Spin-3/2 Ising model on the hcp lattice, with J₁, J₁′, J₂, J₃ and D

The infinite hcp lattice consists of the integer points (x, y, z) with x − y ≡ 0 mod 3 for even z and x − y ≡ 1 mod 3 for odd z, with metric R² = x² + xy + y² + 2z². Each site has a doubled spin S = ±1 or ±3, and H = Σ J SᵢSⱼ + Σ D Sᵢ², counting each pair once, with couplings labelled by symmetry class.

class | R² | example | pairs per site
1 | 3 | (0,0,0) to (1,1,0), Δz = 0 | 3
1′ | 3 | (0,0,0) to (1,0,1), Δz = ±1 | 3
2 | 6 | (0,0,0) to (0,2,1) | 3
3 | 8 | (0,0,0) to (0,0,2) | 1

Bound the ground-state energy per site, E₀, for (J₁, J₁′, J₂, J₃, D) = (5, 4, 1, 3, 8), (8, 7, 1, −3, 18), (12, −9, −2, 4, 13) and (10, 4, 4, 5, 5).

With spatial averages Q = ⟨S²⟩ and C = ⟨SᵢSⱼ⟩, the energy per site is E = 3J₁C₁ + 3J₁′C₁′ + 3J₂C₂ + J₃C₃ + DQ. An inequality that holds in every state of a small cluster can be averaged over all the cluster's symmetry images. That makes it a linear constraint on these moments in any configuration, periodic or not. Below, a, b, c, … are the values on a cluster's sites, in order, and brackets give the classes of their pairs. Each step adds a constraint that the last optimum violates, and minimizes E again. The steps were picked from a wider search, with the final certificate known.

For (5, 4, 1, 3, 8), E = 8Q + 15C₁ + 12C₁′ + 3C₂ + 3C₃. Term by term, E ≥ −289 at the moments (Q, C₁, C₁′, C₂, C₃) = (1, −9, −9, −9, −9).
On the pair a (0,0,0), b (1,1,0) [in class 1], ⟨(a+b)²⟩ = 2Q + 2C₁, so L₁ = Q + C₁ ≥ 0. It was −8 at the last optimum; now linear programming gives E ≥ −225 at (9, −9, −9, −9, −9).
On the equilateral triangle a (0,0,0), b (1,1,0), c (−1,2,0) [all pairs in class 1], ⟨(a+b+c)²⟩ = 3Q + 6C₁ ≥ 1, as the sum is odd, so L₂ = −1 + 3Q + 6C₁ ≥ 0. It was −28; now E ≥ −159 at (1, −1/3, −9, −9, −9).
On (0,0,0), (0,0,2) [in class 3], ⟨(a+b)²⟩ = 2Q + 2C₃, so L₃ = Q + C₃ ≥ 0. It was −8; now E ≥ −155 at (9, −13/3, −9, −9, −9).
On the sites of L₂, ab + ac + bc ≥ −9 in all 4³ states, so L₄ = 3 + C₁ ≥ 0. It was −4/3; now E ≥ −445/3 at (19/3, −3, −9, −9, −19/3).
On a (0,0,0), b (1,0,1), c (−1,1,1), d (0,2,1), e (0,0,2) [bc, bd, cd in class 1; ab, ac, be, ce in 1′; ad, de in 2; ae in 3], ⟨(a+b+c+d+e)²⟩ = 5Q + 6C₁ + 8C₁′ + 4C₂ + 2C₃ ≥ 1, so L₅ = −1 + 5Q + 6C₁ + 8C₁′ + 4C₂ + 2C₃ ≥ 0. It was −108; now E ≥ −121/3 at (19/3, −3, −25/3, 9, 9).
On the triangular bipyramid a (1,0,−1), b (2,−1,0), c (0,0,0), d (1,1,0), e (1,0,1) [bc, bd, cd in 1; ab, ac, ad, be, ce, de in 1′; ae in 3], ⟨(a+b+c+d+e)²⟩ = 5Q + 6C₁ + 12C₁′ + 2C₃ ≥ 1, so L₆ = −1 + 5Q + 6C₁ + 12C₁′ + 2C₃ ≥ 0. It was −208/3; now E ≥ −40/3 at (19/3, −3, 0, 0, −19/3).
The certificate is E + 40/3 = (5/12)L₂ + (1/2)L₃ + 5L₄ + (3/4)L₅ + (1/2)L₆, in which no term is negative. From above, a search of periodic cells suggests S = −1 where 4x + 3z ≡ 0, 5 mod 12; S = +1 for 6, 11; S = −3 for 1, 3, 8, 10; otherwise S = +3 (12-site cell). Per cell SᵢSⱼ sums to −108 over 36, 0 over 36, 0 over 36 and −76 over 12 pairs, which matches the optimum, so E₀ = −40/3.
Relative to the ordering energy (a uniformly random configuration’s energy minus this one’s), 40 + 40/3 = 160/3, the gap went 517%, 397%, 273%, 266%, 253%, 51%, 0, and dropping one constraint reopens it to 7.8% (L₂), 2.5% (L₃), 13% (L₄), 51% (L₅) or 51% (L₆). For general couplings the multipliers are (4D − 3J₁′ − 3J₂ − 4J₃)/12 on L₂, (2J₃ − J₁′ − J₂)/2 on L₃, 3J₁ + 2J₃ − 2D on L₄, 3J₂/4 on L₅ and (J₁′ − 2J₂)/4 on L₆. Varying J₁′ alone, the proof holds for 2 ≤ J₁′ ≤ 5. Above 5 the structure is beaten by S = −1 where 4x + 3z ≡ 0, 6 mod 12; S = +1 for 5, 11; S = −3 for 1, 3, 8, 10; otherwise S = +3 (12-site cell), with moments (19/3, −3, −1/9, −1/9, −17/3).

For (8, 7, 1, −3, 18), E = 18Q + 24C₁ + 21C₁′ + 3C₂ − 3C₃. With L₁ to L₆, E ≥ −57 at (1, −1/3, −5/3, −5/3, 9).
On (0,0,0), (1,1,0), (1,0,1) [ab in 1; ac, bc in 1′], (a+b+c)² ≥ 1 gives L₇ = −1 + 3Q + 2C₁ + 4C₁′ ≥ 0. It was −16/3; now E ≥ −49 at (5, −7/3, −7/3, −7/3, 9).
On the regular tetrahedron a (2,−1,0), b (0,0,0), c (1,1,0), d (1,0,1) [ab, ac, bc in 1; ad, bd, cd in 1′], ⟨(a+b+c+d)²⟩ = 4Q + 6C₁ + 6C₁′, so L₈ = 2Q + 3C₁ + 3C₁′ ≥ 0. It was −4; now E ≥ −37 at (1, −1/3, −1/3, −13/3, 9).
On (0,0,0), (1,1,0), (0,2,1) [ab in 1; bc in 1′; ac in 2], (a+b+c)² ≥ 1 gives L₉ = −1 + 3Q + 2C₁ + 2C₁′ + 2C₂ ≥ 0. It was −8; now E ≥ −25 at (1, −1/3, −1/3, −1/3, 9).
On the sites of L₃, ⟨(a−b)²⟩ = 2Q − 2C₃, so L₁₀ = Q − C₃ ≥ 0. It was −8; now E ≥ −15 at (9, −3, −3, −5, 9).
On a (0,0,0), b (1,1,0), c (−1,2,0), d (1,0,1), e (0,2,1) [ab, ac, bc, de in 1; ad, bd, be, ce in 1′; ae, cd in 2], ⟨(a+b+c+d+e)²⟩ = 5Q + 8C₁ + 8C₁′ + 4C₂ ≥ 1, so L₁₁ = −1 + 5Q + 8C₁ + 8C₁′ + 4C₂ ≥ 0. It was −24; now E ≥ −1/3 at (19/3, −3, −11/9, 7/9, 19/3).
On the sites of L₈, ⟨(2a+2b+2c+d)²⟩ = 13Q + 24C₁ + 12C₁′ ≥ 1, so L₁₂ = −1 + 13Q + 24C₁ + 12C₁′ ≥ 0. It was −16/3; now E ≥ 1 at (1, −1/3, −1/3, 1/3, 1).
The certificate is E − 1 = 4L₈ + 3L₁₀ + (3/4)L₁₁ + (1/4)L₁₂. Take S = −1 where y + 2z ≡ 0, 1 mod 4; otherwise S = +1 (8-site cell). Per cell SᵢSⱼ sums to −8 over 24, −8 over 24, 8 over 24 and 8 over 8 pairs, which matches the optimum, so E₀ = 1.
Relative to the ordering energy, 90 − 1 = 89, the gap went 65%, 56%, 43%, 29%, 18%, 1.5%, 0, and dropping one constraint reopens it to 9.0% (L₈), 27% (L₁₀), 18% (L₁₁) or 1.5% (L₁₂). The simpler choice of S = −1 where x + y ≡ 0 mod 2; otherwise S = +1 (4-site cell) has moments (1, −1/3, −1/3, 1, 1), so the certificate's nonzero term is L₁₁ = 8/3, and it lies (3/4)·(8/3) = 2 above the lower bound.

For (12, −9, −2, 4, 13), E = 13Q + 36C₁ − 27C₁′ − 6C₂ + 4C₃. With L₁ to L₁₂, E ≥ −348 at (19/3, −3, 9, 9, −19/3).
On the sites of L₆, ⟨(b+c+d−a−e)²⟩ = 5Q + 6C₁ − 12C₁′ + 2C₃ ≥ 1, so L₁₃ = −1 + 5Q + 6C₁ − 12C₁′ + 2C₃ ≥ 0. It was −108; now E ≥ −334/3 at (19/3, −3, 19/9, 9, 19/3).
On the sites of L₅, ⟨(b+c+d−a−e)²⟩ = 5Q + 6C₁ − 8C₁′ − 4C₂ + 2C₃ ≥ 1, so L₁₄ = −1 + 5Q + 6C₁ − 8C₁′ − 4C₂ + 2C₃ ≥ 0. It was −248/9; now E ≥ −76 at (9, −3, 11/3, 11/3, 9).
On the regular octahedron a (0,0,0), b (1,1,0), c (−1,2,0), d (1,0,1), e (−1,1,1), f (0,2,1) [ab, ac, bc, de, df, ef in 1; ad, ae, bd, bf, ce, cf in 1′; af, be, cd in 2], ⟨(d+e+f−a−b−c)²⟩ = 6Q + 12C₁ − 12C₁′ − 6C₂, so L₁₅ = Q + 2C₁ − 2C₁′ − C₂ ≥ 0. It was −8; now E ≥ −52 at (19/3, −3, 1/9, 1/9, −17/3).
The certificate is E + 52 = 18L₄ + (5/4)L₁₃ + (3/4)L₁₄ + 3L₁₅. Take S = −3 where 4x + 3z ≡ 0, 1, 3, 10 mod 12; S = +3 for 4, 6, 7, 9; otherwise S = +1 (12-site cell). Per cell SᵢSⱼ sums to −108 over 36, 4 over 36, 4 over 36 and −68 over 12 pairs, which matches the optimum, so E₀ = −52.
Relative to the ordering energy, 65 + 52 = 117, the gap went 253%, 51%, 21%, 0, and dropping one constraint reopens it to 21% (L₄), 64% (L₁₃), 2.6% (L₁₄) or 21% (L₁₅). For general couplings the multipliers are (2J₁′ + 2J₂ − J₃ + 2D)/6 on L₂, 3J₁ + 2J₃ − 2D on L₄, (2J₂ − J₁′)/4 on L₁₃, (J₁′ − 2J₂ + 2J₃)/4 on L₁₄ and −J₁′ − J₂ − 2J₃ on L₁₅. Varying J₁′ alone, the proof holds for −9 ≤ J₁′ ≤ −6. Above −6 the structure is beaten by S = −1 where 4x + 3z ≡ 0, 5 mod 12; S = +1 for 6, 11; S = −3 for 1, 3, 8, 10; otherwise S = +3 (12-site cell), with moments (19/3, −3, 0, 0, −19/3).

For (10, 4, 4, 5, 5), E = 5Q + 30C₁ + 12C₁′ + 12C₂ + 5C₃. With L₁ to L₁₅, E ≥ −140 at (9, −3, 5/3, −25/3, −3).
On a (1,0,−1), b (1,−2,0), c (2,−1,0), d (0,0,0), e (3,0,0), f (1,1,0), g (−1,2,0), k (1,0,1), add these lines, whose means follow the arrows:
  6(a² + k²) + 3(b² + c² + d² + e² + f² + g²) → 30Q
  8(bc + bd + ce + dg + ef + fg) + 7(cd + cf + df) → 69C₁
  9(ac + ad + af + ck + dk + fk) → 54C₁′
  9(ab + ae + ag + bk + ek + gk) → 54C₂
  18ak → 18C₃
Over 4⁸ states the least sum is −147, so L₁₆ = 49 + 10Q + 23C₁ + 18C₁′ + 18C₂ + 6C₃ ≥ 0. It was −68; now E ≥ −302/3 at (9, −3, −2/3, −2/9, −9).
On the sites of L₁₆, add:
  3(a² + k²) → 6Q
  2(bc + bd + cd + ce + cf + df + dg + ef + fg) → 18C₁
  4(ac + ad + af + ck + dk + fk) → 24C₁′
  4(ab + ae + ag + bk + ek + gk) → 24C₂
  12ak → 12C₃
Over 4⁸ states the least sum is −108, so L₁₇ = 18 + Q + 3C₁ + 4C₁′ + 4C₂ + 2C₃ ≥ 0. It was −32/9; now E ≥ −1626/17 at (121/17, −3, −2/17, −6/17, −121/17).
On the sites of L₁₆, add:
  9(a² + k²) → 18Q
  bc + bd + cd + ce + cf + df + dg + ef + fg → 9C₁
  3(ac + ad + af + ck + dk + fk) → 18C₁′
  3(ab + ae + ag + bk + ek + gk) → 18C₂
  18ak → 18C₃
Over 4⁸ states the least sum is −27, so L₁₈ = 3 + 2Q + C₁ + 2C₁′ + 2C₂ + 2C₃ ≥ 0. It was −16/17; now E ≥ −478/5 at (37/5, −3, −2/5, −2/5, −33/5).
The certificate is E + 478/5 = (177/10)L₄ + (7/20)L₁₆ + (7/5)L₁₇ + (1/20)L₁₈. Take S = −1 where 2x − z ≡ 1 mod 14; S = +1 for 8; S = −3 for 0, 3, 4, 7, 10, 11; otherwise S = +3 (14-site cell). Per cell SᵢSⱼ sums to −126 over 42, 18 over 42, −54 over 42 and −90 over 14 pairs, and the moments are (55/7, −3, 3/7, −9/7, −45/7), so −478/5 ≤ E₀ ≤ −652/7. The gap, (7/20)·(32/7) + (7/5)·(4/7) + (1/20)·(8/7) = 86/35, comes from L₁₆ = 32/7, L₁₇ = 4/7 and L₁₈ = 8/7. The search did not close it.
Relative to the ordering energy, 25 + 652/7 = 827/7, the gap went 40%, 6.4%, 2.1%, 2.1%, and dropping one constraint widens it to 22% (L₄), 10% (L₁₆) or 5.2% (L₁₇). Dropping another loses only 0.040% (L₁₈) of that energy. The simpler choice of S = −3 where 2x + 2y + z ≡ 0, 3 mod 4; otherwise S = +3 (4-site cell) has moments (9, −3, 0, 0, −9), so the certificate's nonzero term is L₁₆ = 16, and it lies (7/20)·16 = 28/5 above the lower bound.

The searches whose results were kept took 1 s.